Lehmann's bounds on two ¹Σ⁺ levels of BLiH⁷⁺ (line, R = 0.8 bohr)

Two electrons move in the continuum around fixed nuclei: B, Li and H lie on a line in that order, with spacing R, where R = 0.8. In atomic units Ĥ = h₁ + h₂ + 1/r₁₂, with h = −∇²/2 − 5/r_B − 3/r_Li − 1/r_H. Energies omit the nuclear repulsion, 3/0.8 + 15/0.8 + 5/1.6 = 25.625. The point group is C∞v, of whose rotations about the z axis only multiples of 45° are used to sort the states. In the sector ¹Σ⁺ (totally symmetric), the levels are E₀ ≤ E₁ ≤ …, with each multiplet counted once. Enclose the lowest few together.

Energy bounds are rounded outwards (lower ones and ρ down, upper ones up), and certified gaps are rounded up. The height above E₀ and its percentage come from the printed bounds.

The states of h below −2.02 are counted by the eigenvalues above 1 of its Birman–Schwinger kernel. Expanding that in 1950 Sturmians, with a bound on the rest, shows that eigenvalue number 30 is at most 0.965, so there are only 29: 9×σ + 6×π + 3×δ + φ. Gaussian orbitals |i⟩ approximate those, and 3×σ + 2×π more allow for correlation. Bounds on their residuals prove h ≥ Σ eᵢ|i⟩⟨i| − 2.02(1 − P), where P projects on all 36. These are the main ones used below, with their radius about the centre of charge, their mean inverse distance from each kind of centre (which shows where they sit) and their e:

orbital | √⟨r²⟩ | ⟨1/r_B⟩ | ⟨1/r_Li⟩ | ⟨1/r_H⟩ | e
1σ | 0.532 | 4.86 | 1.39 | 0.65 | −17.030
2σ | 0.603 | 1.59 | 3.27 | 1.18 | −11.099
3σ | 1.24 | 1.22 | 1.01 | 0.89 | −5.931
4σ | 1.2 | 1.21 | 1.13 | 1.37 | −5.508
5σ | 1.4 | 0.96 | 1.18 | 0.71 | −4.627
6σ | 2.3 | 0.64 | 0.57 | 0.48 | −3.070

Without repulsion a configuration has its bare energy, the sum of its e. A state with an electron outside P is only known to lie above −17.030 − 2.02 = −19.050, a ceiling on every bound from these orbitals. Bazley's projection restores part of the repulsion: by Cauchy–Schwarz, 1/r₁₂ is at least the operator that is (Q r₁₂ Q)⁻¹ on a set Q of configurations and 0 elsewhere, so that replacement lowers every level.

Alone in Q, a configuration is lifted by 1/⟨r₁₂⟩, which is less than its true ⟨1/r₁₂⟩, while the others stay at their bare energies. The lowest few are:

sector | configuration | bare | ⟨r₁₂⟩ | bare + 1/⟨r₁₂⟩ | ⟨1/r₁₂⟩
¹Σ⁺ | (1σ)² | −17.030 − 17.030 = −34.060 | 0.4566 | −31.87 | 3.02
¹Σ⁺ | 1σ 2σ | −17.030 − 11.099 = −28.129 | 0.8141 | −26.90 | 1.67
¹Σ⁺ | 1σ 3σ | −17.030 − 5.931 = −22.961 | 1.152 | −22.09 | 1.23
¹Σ⁺ | 1σ 4σ | −17.030 − 5.508 = −22.538 | 1.287 | −21.76 | 1.13
¹Σ⁺ | (2σ)² | −11.099 − 11.099 = −22.198 | 0.6782 | −20.72 | 2.05
¹Σ⁺ | 1σ 5σ | −17.030 − 4.627 = −21.657 | 1.346 | −20.91 | 0.964
¹Σ⁺ | 1σ 6σ | −17.030 − 3.070 = −20.100 | 2.152 | −19.64 | 0.647

That projection supplies a ρ ≤ Eₙ. Take the lowest n Ritz functions ψ of K correlated Gaussians, with upper bounds λ and residuals r = (Ĥ − λ)ψ. If their matrix of (Ĥ − x)(Ĥ − ρ) has k negative eigenvalues, then at least k levels lie between x and ρ, so Eₙ₋ₖ > x. That is Lehmann's bound. Even with half its kinetic energy, h is certified to stay above −32. So with T the electrons' kinetic energy and any s > 0, Ĥ + c ≥ (T + s)/2 for c = 64 + s/2. Dividing the product by Ĥ + c gives a weighted bound, in which (ρ + c)μ takes the place of ‖r‖² when x is near λ, for a certified μ ≥ 2⟨r|(T + s)⁻¹|r⟩. For comparison, "one by one" estimates the gap from applying that to single functions from the top down, each taking as its ρ the better of the result for the level above and Bazley's bound on it.

¹Σ⁺ has 12·13/2 (σ⊗σ) + 8·9/2 (π⊗π) + 3·4/2 (δ⊗δ) + 1·2/2 (φ⊗φ) = 121 configurations. With Q made from the lowest orbitals:

orbitals | size of Q | E₀ ≥ | E₁ ≥ | E₂ ≥
1 | 1 | −31.871 | −28.129 | −22.961
2 | 3 | −31.800 | −26.815 | −22.961
4 | 4 | −31.791 | −26.813 | −22.961
5 | 7 | −31.769 | −26.792 | −22.538
7 | 16 | −31.726 | −26.746 | −22.047
13 | 22 | −31.720 | −26.744 | −22.045
18 | 47 | −31.701 | −26.724 | −22.008
29 | 73 | −31.697 | −26.723 | −22.005
31 | 94 | −31.607 | −26.651 | −21.949
36 | 121 | −31.478 | −26.612 | −21.928

Take n = 2, ρ = −21.928, s = 20 and c = 74. In brackets is each Ritz value's gap to its weighted lower bound, with both rounded outwards:

K | λ₀ | λ₁ | seconds
8 | −31.034 (1.902) | −26.221 (4.570) | 0.4
16 | −31.182 (0.436) | −26.404 (1.746) | 0.8
32 | −31.209 (0.086) | −26.475 (0.297) | 1.6
64 | −31.2149 (0.0098) | −26.486 (0.036) | 4.4
128 | −31.21558 (0.00087) | −26.4876 (0.0035) | 14
256 | −31.215639 (0.000070) | −26.48777 (0.00032) | 53

At K = 256, the certified gaps compare with the estimates from the matrix's diagonal alone:

level | ‖r‖²/(ρ − λ) | unweighted gap | μ(ρ + c)/(ρ − λ) | weighted gap | one by one
E₀ | 3.11/9.287639 ≈ 0.33 | 0.34 | 1.24×10⁻⁵·52.072/9.287639 ≈ 7.0×10⁻⁵ | 0.000070 | 0.00012
E₁ | 3.54/4.55977 ≈ 0.78 | 0.78 | 2.70×10⁻⁵·52.072/4.55977 ≈ 0.00031 | 0.00032 | 0.00031

level | leading configurations (uncertified) | best enclosure | height above E₀
E₀ | (1σ)² 98% | [−31.215709, −31.215639] | —
E₁ | 1σ 2σ 97% | [−26.48809, −26.48777] | [4.727549, 4.727939] (±0.0041%)